Choosing N-representability conditions beyond P, Q and G: 8 electrons in 7 orbitals of triplet oxyallyl with its C2–C3 and C2–C4 bonds stretched to 2.65 Å

Triplet oxyallyl (C₃H₄O, SMILES O=C([CH2])[CH2], with its heavy atoms numbered from the left), with its C2–C3 and C2–C4 bonds stretched from 1.43 to 2.65 Å. Bond lengths in Å: C4–H8 1.07. We keep 8 electrons in 7 delocalized ROHF/6-31G* orbitals of the triplet, named by their main parts, and freeze the other 22. Filled in the mean field: 1 = σ(C4–H8), 2 = sp(C2), 3 = σ(C3–C2–C4). Half filled: 4 = p(C3) + p(C4), 5 = p(C3) − p(C4). Empty: 6 = σ*(C3–C2–C4), 7 = σ*(C4–H8).

H = Σ h_pq E_pq + ½ Σ (pq|rs)(E_pq E_rs − δ_qr E_ps), where E_pq = a_p†a_q + b_p†b_q, and a and b annihilate up and down electrons. Our bounds are for this finite model, defined by these rounded integrals, with h_pq = h_qp, (pq|rs) = (qp|rs) = (rs|pq) and all others zero. Repulsion integrals under 10 were replaced by their mean field. All energies are in millihartree.
h11 = −2944, h22 = −2552, h33 = −2232, h44 = −2089, h55 = −2089, h66 = −2255, h77 = −1968, h12 = 20, h13 = 28, h16 = −67, h17 = −223, h23 = 109, h26 = 52, h36 = 265, h37 = 18, h45 = 347, h67 = −28
(11|11) = 681, (11|22) = 216, (11|33) = 269, (11|44) = 303, (11|55) = 303, (11|66) = 300, (11|77) = 628, (22|22) = 550, (22|33) = 298, (22|44) = 218, (22|55) = 217, (22|66) = 302, (22|77) = 203, (33|33) = 310, (33|44) = 283, (33|55) = 283, (33|66) = 329, (33|77) = 260, (44|44) = 340, (44|55) = 341, (44|66) = 314, (44|77) = 291, (55|55) = 341, (55|66) = 314, (55|77) = 292, (66|66) = 368, (66|77) = 288, (77|77) = 639
(12|12) = 17, (13|13) = 21, (14|14) = 26, (15|15) = 26, (16|16) = 27, (17|17) = 140, (23|23) = 47, (26|26) = 57, (34|34) = 13, (35|35) = 14, (36|36) = 150, (37|37) = 15, (45|45) = 227, (46|46) = 17, (47|47) = 13, (56|56) = 17, (57|57) = 13, (67|67) = 19
(11|12) = −63, (11|13) = 17, (11|17) = 26, (11|23) = −60, (11|26) = 31, (11|36) = −144, (11|37) = −20, (11|45) = −187, (11|67) = 27, (22|12) = 44, (22|13) = −15, (22|17) = 18, (22|26) = −114, (33|13) = −15, (33|16) = 18, (33|17) = 36, (44|16) = 14, (44|17) = 52, (44|26) = 30, (55|16) = 14, (55|17) = 53, (55|26) = 31, (66|13) = −17, (66|16) = 23, (66|17) = 48, (66|26) = 13, (77|12) = −61, (77|13) = 23, (77|16) = −15, (77|23) = −59, (77|26) = 33, (77|36) = −140, (77|37) = −16, (77|45) = −180, (77|67) = 21
(12|13) = −11, (12|26) = −18, (12|36) = 13, (12|45) = 21, (13|16) = −23, (13|17) = −22, (13|36) = 13, (14|15) = −26, (14|47) = 15, (14|57) = −15, (15|47) = −15, (15|57) = 16, (16|17) = 25, (16|36) = −13, (17|23) = −11, (17|27) = −25, (17|36) = −35, (17|37) = 24, (17|45) = −50, (17|67) = −22, (23|36) = 60, (23|45) = 65, (27|45) = 10, (34|56) = 15, (35|46) = 15, (36|45) = 156, (37|67) = −16, (47|57) = −13

How cheaply can we bound the energy E of the lowest triplet to within 1? The variational 2-RDM (two-electron reduced density matrix) lower bound, or bootstrap, is a semidefinite program. Its unknowns are the one- and two-body moments (expectation values), and it minimizes ⟨H⟩ under conditions that the true state meets. The moments that it finds, the minimizer, need not be those of any state. They can be taken real, and averaged over spin rotations and the changes of orbitals' signs that leave H unchanged. For an open shell, averaging over rotations makes the program smaller but the bound weaker. We start with the sum rules ⟨N⟩ = 8, ⟨E_pq N⟩ = 8⟨E_pq⟩ and ⟨S²⟩ = 2, and with ⟨O†O⟩ ≥ 0 for every O that removes two electrons (the P condition), adds two (Q) or moves one (G). At each step we try further conditions, going on to larger ones, up to a limit, if none gains much. We shortlist them by their results, and from that list keep the cheapest that meets the target, or else the cheapest that gains at least nine tenths as much as the best.

For orbital 1, say, n1 = E11, m1 = 2 − n1, q1 = n1 − 1, S1 is its spin, and z1, s1 and d1 project on zero, single and double occupation. A configuration lists the number of electrons in each orbital. The upper bound comes from a trial state, here the lowest triplet eigenvector, at −11994.30. Its main configurations, with their weights rounded down, are 2221100 53.1%, 2210210 15.2%, 2212010 14.9%, 2201120 14.2%, 2121110 0.41%, 0221102 0.31%. Numbers are computed in floating point unless they are called proved. Proved bounds are rounded outwards. Unproved energies and gains can be off by 1 in their last digit, as we round them so that they add up. Working uses the printed numbers, an expectation value given without working uses the unrounded moments, and a 0 may be a small number rounded.

Step 1. P, Q and G give −12003.61, which leaves a gap of 9.31. We show a few of the moments, rounded, in units of 10⁻⁴. We mostly pick ones that differ a lot from the trial state's, or that a test below depends on.
moment | meaning | trial state | minimizer
m3 | holes in σ(C3–C2–C4) | 6010 | 4870
n6 | electrons in σ*(C3–C2–C4) | 6147 | 5057
s4 | orbital 4 singly occupied | 6876 | 9435
s5 | orbital 5 singly occupied | 6876 | 9458
m1m3 | holes in σ(C4–H8) times holes in σ(C3–C2–C4) | 126 | 225
m1n7 | holes in σ(C4–H8) times electrons in σ*(C4–H8) | 300 | 422
E63² | a pair from σ(C3–C2–C4) to σ*(C3–C2–C4) | −5549 | −7614
Against the trial state, the minimizer changes the terms of H that move no electrons by −29.3. Among the others, it saves most on moving a pair from σ(C3–C2–C4) to σ*(C3–C2–C4) (−31.0).

Erdahl's T2 condition is ⟨O†O + OO†⟩ ≥ 0 for any sum O of products of a creator followed by two annihilators. The three-body terms cancel. The negative eigenvalues of the whole T2 matrix, over spin orbitals, add up to −32183 in those units, with most weight on products of the orbitals 3†36 (8%), 6†36 (7%), 5†34 (5%) and 4†56 (4%).

To find the numbered tests, we scan thousands of simple inequalities at the minimizer, and pick a few that it breaks, favouring short ones with a large estimated gain. For contrast, we sometimes add one that it meets.

(1) This tests the amplitude for moving two electrons from σ(C3–C2–C4) and orbital 5 to orbital 4 and σ*(C3–C2–C4) with the T2 operators u = E56a3, v = E43a3 and w = E46a6, writing (u,v) for ⟨u†v + vu†⟩.
(u,u) = ⟨½ m3 + ½ n6 + ½ m3q5 − ½ m3n6 − ½ q5n6 − 2 S5·S6⟩ = ½(4870) + ½(5057) + ½(−144) − ½(9053) − ½(−148) − 2(4) = 431
(v,v) = ⟨½ − ½ m3 − ½ q4 + z3 + ½ m3q4⟩ = 5000 − ½(4870) − ½(−59) + 2076 + ½(266) = 4803.5
(w,w) = ⟨½ + ½ q4 − ½ n6 + d6 − ½ q4n6⟩ = 5000 + ½(−59) − ½(5057) + 2088 − ½(239) = 4410.5
(u,v) = ⟨½ E43E65⟩ = ½(−4427) = −2213.5
(u,w) = ⟨−½ E53E64 − ½ E63E54⟩ = −½(−4235) − ½(20) = 2107.5
(v,w) = ⟨½ E63²⟩ = ½(−7614) = −3807
For O = 3u + v − w, (O,O) = 9(431) + 4803.5 + 4410.5 + 6(−2213.5) − 6(2107.5) − 2(−3807) = −5219, which is impossible. The trial state gives 613.

(2) An odd number of electrons in σ(C4–H8), σ(C3–C2–C4) and σ*(C4–H8) leaves a net spin. With Y = m1 − m3 − n7 + 1 and T = S1 + S3 − S7, Y + 2Tz is odd, so its square is at least 1, and averaging over rotations gives 3Y² + 4T² ≥ 3.
⟨Y²⟩ = ⟨1 + 3 m1 − m3 − n7 + 2 z1 + 2 z3 + 2 d7 − 2 m1m3 − 2 m1n7 + 2 m3n7⟩ = 10000 + 3(250) − 4870 − 216 + 2(104) + 2(2076) + 2(105) − 2(225) − 2(422) + 2(112) = 9164
⟨T²⟩ = ⟨¾ s1 + ¾ s3 + ¾ s7 + 2 S1·S3 − 2 S1·S7 − 2 S3·S7⟩ = ¾(42) + ¾(717) + ¾(7) + 2(−32) − 2(−1) − 2(13) = 486.5
⟨3Y² + 4T² − 3⟩ = 3(9164) + 4(486.5) − 30000 = −562, which is impossible. The trial state gives 490.

T2′ extends T2 by letting each of its two squares add its own single annihilators, on any of the same orbitals, to O. Three sets in braces give the orbitals for each of O's three factors. Doublet or quartet limits O to that spin. We can ask that a few orbitals have a positive reduced density matrix, with only the electron numbers and spins that the other orbitals can complete. Its higher moments are new unknowns, shared with any other condition on those orbitals.
A condition's cost is its number of Lagrange multipliers: one for an equation or inequality, and r(r + 1)/2 for each spin block with r rows, which makes 3724 for P, Q and G. Its least eigenvalue is that of its matrix at the current minimizer, in the moments' units, with a row for each distinct product of operators. Its gain is the rise in the bound when we add it and solve again. A density matrix has a row for each allowed state. Higher moments are chosen to make the least eigenvalue as large as possible, even where kept conditions share them.
To search for good orbitals for a type of condition, we estimate the gains of many choices, solve with up to three of the most promising, and list the best. Other candidates may just take the orbitals of a numbered test. In all we solve with 11 conditions, and list 6.
condition | cost | least eigenvalue | gain
T2 on {4,5}†{3,6}{3,6} | 39 | −415 | 1.39
density matrix of {1,3,7} | 104 | −4.3 | 0.66
T2′ on {4,5}†{3,6}{3,6} | 139 | −415 | 1.39
density matrices of {1,3,7} and {1,5,7} | 208 | −4.3 | 0.96
(2) for every choice of orbitals | 210 | – | 0.05
doublet T2 on {3,5,6}†{4,5}{3,4,6} | 561 | −974 | 3.31
We keep doublet T2 on {3,5,6}†{4,5}{3,4,6}, and the gap falls to 6.00.

Step 2.
moment | meaning | trial state | minimizer
q5 | excess electrons in orbital 5 | 29 | −119
s4 | orbital 4 singly occupied | 6876 | 7108
q4q5 | excess electrons in orbital 4 times excess electrons in orbital 5 | −3124 | −3065
S4·S6 | spin correlation of orbital 4 and σ*(C3–C2–C4) | 0 | 105
E63E54 | electrons from σ(C3–C2–C4) to σ*(C3–C2–C4) and from orbital 4 to orbital 5 | 0 | −156

T1 is like T2, but for products of three annihilators. The negative eigenvalues of T1 add up to −2263, led by 356 (12%), 167 (9%), 445 (9%) and 147 (8%). Those of T2 add up to −6816, led by 3†17 (5%), 4†36 (4%), 1†17 (3%) and 7†17 (3%).

(3) An orbital that is empty or doubly occupied acts as a spin ½ (Anderson's pseudospin), which adding a pair flips. W = ¼[(n4 − 1)(n5 − 1) + (E45² + E54²)] is a product of the pseudospins of orbitals 4 and 5. It is ¼ or −¾ if neither is singly occupied, and otherwise 0. So W ≥ −¾(1 − s4).
⟨¾(1 − s4) + W⟩ = ⟨¾ − ¾ s4 + ¼ q4q5 + ½ E54²⟩ = 7500 − ¾(7108) + ¼(−3065) + ½(−3063) ≈ −129, which is impossible. The trial state gives 0.1.

(4) This tests the amplitude for moving two electrons from σ(C3–C2–C4) and orbital 5 to orbital 4 and σ*(C3–C2–C4) with the T2 operators u = E46a3, v = E53a3 and w = E56a6.
(u,u) = ⟨½ m3 + ½ n6 + ½ m3q4 − ½ m3n6 − ½ q4n6 − 2 S4·S6⟩ = 1218
(v,v) = ⟨½ − ½ m3 − ½ q5 + z3 + ½ m3q5⟩ = 3731
(w,w) = ⟨½ + ½ q5 − ½ n6 + d6 − ½ q5n6⟩ = 3494
(u,v) = ⟨½ E53E64⟩ = −2119
(u,w) = ⟨−½ E43E65 − ½ E63E45⟩ = 2129
(v,w) = ⟨½ E63²⟩ = −2766
For O = 3u + v − w, (O,O) = 9(1218) + 3731 + 3494 + 6(−2119) − 6(2129) − 2(−2766) = −1769, which is impossible. The trial state gives 624. Mixing in 1769/2393 ≈ 74% of the trial state would repair it, so alone it can close at most that much of the gap.

(5) The spin of σ(C4–H8) can't pair fully with sp(C2) and σ(C3–C2–C4) at once. They have spin j ≤ 1, and its product with a spin ½ is at least −(j + 1)/2. So S1·(S2 + S3) ≥ −s1.
⟨s1 + S1·S2 + S1·S3⟩ = 44 + (−7) + (−21) = 16, so it holds. The trial state gives 58.

We solve with 12 conditions, and list 8.
condition | cost | least eigenvalue | gain
(4) alone | 1 | – | 0.10
density matrix of {4,5} | 15 | −22 | 0.04
(3) for every choice of orbitals | 42 | – | 0.04
density matrix of {1,3,7} | 104 | −3.6 | 0.63
T1 on {3,7}{1,3,6}{1,6,7} | 181 | −52 | 0.94
doublet T2 on {1,7}†{4,5}{1,6,7} | 300 | −73 | 0.92
density matrices of {1,3,6}, {1,3,7} and {1,6,7} | 312 | −3.6 | 1.19
T2′ on {1,7}†{4,5}{1,6,7} | 673 | −75 | 2.13
We keep T2′ on {1,7}†{4,5}{1,6,7}, and the gap falls to 3.87.

Step 3.
moment | meaning | trial state | minimizer
m3 | holes in σ(C3–C2–C4) | 6010 | 5723
q5 | excess electrons in orbital 5 | 29 | −113
s4 | orbital 4 singly occupied | 6876 | 7081
S4·S6 | spin correlation of orbital 4 and σ*(C3–C2–C4) | 0 | 120
E63E54 | electrons from σ(C3–C2–C4) to σ*(C3–C2–C4) and from orbital 4 to orbital 5 | 0 | −162

The negative eigenvalues of T1 add up to −2021, led by 356 (14%), 445 (10%), 366 (8%) and 147 (7%). Those of T2 add up to −5820, led by 4†36 (5%), 5†17 (4%), 3†17 (4%) and 1†13 (3%).

(6) W = ¼[(n4 − 1)(n5 − 1) − (E45² + E54²)] is a product of the pseudospins of orbitals 4 and 5. It is ¼ or −¾ if neither is singly occupied, and otherwise 0. So W ≤ ¼(1 − s4).
⟨¼(1 − s4) − W⟩ = ⟨¼ − ¼ s4 − ¼ q4q5 + ½ E54²⟩ = 2500 − ¼(7081) − ¼(−3084) + ½(−3069) ≈ −34, which is impossible. The trial state gives 0.1.

(7) X = n6 − m3, the electrons in σ(C3–C2–C4) and σ*(C3–C2–C4) less 2, takes integer values, so X² ≥ X.
⟨X⟩ = ⟨n6 − m3⟩ = 6041 − 5723 = 318
⟨X²⟩ = ⟨m3 + n6 + 2 z3 + 2 d6 − 2 m3n6⟩ = 5723 + 6041 + 2(1418) + 2(1454) − 2(8633) = 242
⟨½X(X − 1)⟩ = ½(242) − ½(318) = −38, which is impossible. The trial state gives 8.1. So alone it can close at most 38/46.1 ≈ 82% of the gap.

We solve with 17 conditions, and list 10.
condition | cost | least eigenvalue | gain
(7) alone | 1 | – | 0.02
density matrix of {4,5} | 15 | −21 | 0.04
(7) for every choice of orbitals | 21 | – | 0.02
(6) for every choice of orbitals | 42 | – | 0.02
density matrix of {1,3,6} | 104 | −3.5 | 0.34
density matrices of {1,3,6} and {1,3,7} | 208 | −3.5 | 0.65
T2′ on {1,3,6}†{1,7}{1,7} | 216 | −31 | 0.18
density matrices of {1,3,6}, {1,3,7} and {1,6,7} | 312 | −3.5 | 0.67
doublet T2 on {3,4,6}†{4,5}{3,4,5,6} | 666 | −79 | 0.16
T1 on {3,6,7}{1,2,6,7}{1,3,6,7} | 685 | −87 | 1.18
We keep T1 on {3,6,7}{1,2,6,7}{1,3,6,7}, and the gap falls to 2.69.

Step 4.
moment | meaning | trial state | minimizer
s5 | orbital 5 singly occupied | 6876 | 6776
q5n6 | excess electrons in orbital 5 times electrons in σ*(C3–C2–C4) | 30 | −235
S4·S5 | spin correlation of orbital 4 and orbital 5 | 1719 | 1724
S5·S6 | spin correlation of orbital 5 and σ*(C3–C2–C4) | 0 | 65
E63E45 | electrons from σ(C3–C2–C4) to σ*(C3–C2–C4) and from orbital 5 to orbital 4 | 0 | −75
Against the trial state, the minimizer changes the terms of H that move no electrons by +0.12. Among the others, it saves most on moving two electrons from σ(C3–C2–C4) and orbital 5 to orbital 4 and σ*(C3–C2–C4) (−2.36), then a pair from sp(C2) to σ*(C3–C2–C4) (−1.14), then an electron from sp(C2) to σ*(C3–C2–C4) (−1.14).

The negative eigenvalues of T1 add up to −1540, led by 356 (22%), 147 (19%), 445 (5%) and 345 (4%). Those of T2 add up to −4811, led by 5†17 (6%), 4†36 (4%), 6†56 (3%) and 4†56 (3%).

(8) W = 3 S1·S3 − 5 S1·S4 vanishes unless σ(C4–H8) has an unpaired electron. If only orbital 3 has one too, W ≥ −9/4, and if only 4 has, W ≥ −5/4. If both have, W is −½ in the quartet and −3 or 4 in the doublets. So W ≥ −3 s1.
⟨3 s1 + 3 S1·S3 − 5 S1·S4⟩ = 3(60) + 3(−26) − 5(7) = 67, so it holds. The trial state gives 203.

(9) The spin of orbital 4 can couple to orbital 5 only while that holds one electron, and S4·S5 is −¾ in a singlet and ¼ in a triplet. So S4·S5 ≤ ¼ s5.
⟨¼ s5 − S4·S5⟩ = ¼(6776) − 1724 = −30, which is impossible. The trial state gives 0.

Braces limit O to some orbitals.
We solve with 26 conditions, and list 12. From a long list like this one we also drop some at random, but never the best of all.
condition | cost | least eigenvalue | gain
(9) alone | 1 | – | 0.02
(9) for every choice of orbitals | 42 | – | 0.02
density matrices of {1,4,5}, {2,3,6} and {4,5,6} | 312 | −5.5 | 0.23
T2′ on {2,3,6,7}†{4,5}{4,5} | 416 | −53 | 0.03
T2′ on {2,3,6} | 606 | −14 | 0.09
doublet T2 on {3,4,5,6}†{3,4,5}{3,4,5} | 666 | −53 | 0.07
T1 on {2,3,4,5,6} | 875 | −147 | 0.48
T2 on {3,4,5,6}†{4,5}{3,5,6} | 1200 | −93 | 0.30
density matrices of {1,2,3,6} and {3,4,5,6} | 1756 | −4.1 | 1.24
T1 on {1,3,4,5,6,7} | 2695 | −140 | 0.83
T1 on {1,2,4,5}{3,4,5,6}{3,4,5,6,7} | 3516 | −153 | 0.84
quartet T2 on {1,2,3,5,6,7} | 4095 | −44 | 0.17
We keep the density matrices of {1,2,3,6} and {3,4,5,6}, and the gap falls to 1.45.

Step 5.
moment | meaning | trial state | minimizer
q4 | excess electrons in orbital 4 | −29 | −98
m1q5 | holes in σ(C4–H8) times excess electrons in orbital 5 | 0 | −106
S2·S4 | spin correlation of sp(C2) and orbital 4 | 0 | 16
S3·S4 | spin correlation of σ(C3–C2–C4) and orbital 4 | 0 | 15
E53E24 | electrons from σ(C3–C2–C4) to orbital 5 and from orbital 4 to sp(C2) | −378 | −142

The negative eigenvalues of T1 add up to −481, led by 147 (19%), 157 (13%), 356 (7%) and 346 (5%). Those of T2 add up to −1608, led by 5†17 (9%), 4†17 (6%), 1†15 (6%) and 7†57 (5%).

(10) While orbital 4 holds one electron, the other orbitals have spin ½ or 3/2, to make 1 in all. Then S4·S = ½(S² + S4² − (S − S4)²) is 1 or −½. So S4·S ≤ s4.
⟨S4·S⟩ = ⟨¾ s4 + S1·S4 + S2·S4 + S3·S4 + S4·S5 + S4·S6 + S4·S7⟩ = ¾(6846) + 8 + 16 + 15 + 1707 + (−7) + (−4) = 6869.5
⟨s4 − S4·S⟩ = 6846 − 6869.5 = −23.5, which is impossible. The trial state gives 12.5. So alone it can close at most 23.5/36 ≈ 65% of the gap.

We solve with 12 conditions, and list 9.
condition | cost | least eigenvalue | gain
(10) alone | 1 | – | 0.01
(10) for every choice of orbitals | 7 | – | 0.02
density matrices of {1,3,7}, {1,4,5}, {1,4,7} and {1,5,7} | 416 | −2.6 | 0.07
density matrix of {1,3,6,7} | 878 | −0.30 | 0.49
T1 on {1,7}{4,5,6,7}{1,3,4,5,7} | 1171 | −26 | 0.14
T2′ on {1,2,3,5}†{1,4,5}{4,5,7} | 2646 | −28 | 0.02
quartet T2 on {1,2,4,5,7}†{1,3,4,5,6,7}{2,3,4,5,6,7} | 5565 | −27 | 0.11
all of T1 | 6958 | −37 | 0.34
T2′ on {1,3,5,6,7}†{1,4,5,6,7}{1,4,5,6,7} | 10728 | −37 | 0.26
We keep the density matrix of {1,3,6,7}, and the gap falls to 0.96.

These five additions cost 4553, and meet the target. Leaving out each addition in turn would lose 0.00, 0.75, 0.10, 1.21 and 0.49. So doublet T2 on {3,5,6}†{4,5}{3,4,6}, the costliest that the target can spare, could now be dropped, which would save 561 and leave a gap of 0.96. For comparison, P, Q and G would leave 1.72 with all of T1 at a cost of 6958, or 0.41 with all of T2′ at a cost of 74781.

For the member of the multiplet with Sz = S, which S₊ annihilates, instead of the average over rotations, P, Q and G alone would cost 10675 and leave an energy gap of 3.28.

For the conditions that we kept, the Lagrange multipliers write H as a constant plus terms with nonnegative expectation values (a sum-of-squares certificate, too long to print). Rounding them and the trial state, checking in exact arithmetic and rounding the result outwards proves −11995.27 ≤ E ≤ −11994.30.
Evaluating the certificate in the trial state shows where the remaining gap is, rounded so as to add up: 0.02 in P, 0.05 in Q, 0.38 in G, 0.16 in T2′ on {1,7}†{4,5}{1,6,7}, 0.06 in T1 on {3,6,7}{1,2,6,7}{1,3,6,7}, 0.18 in the density matrices of {1,2,3,6} and {3,4,5,6} and 0.11 in the density matrix of {1,3,6,7}. The other condition has under 0.01.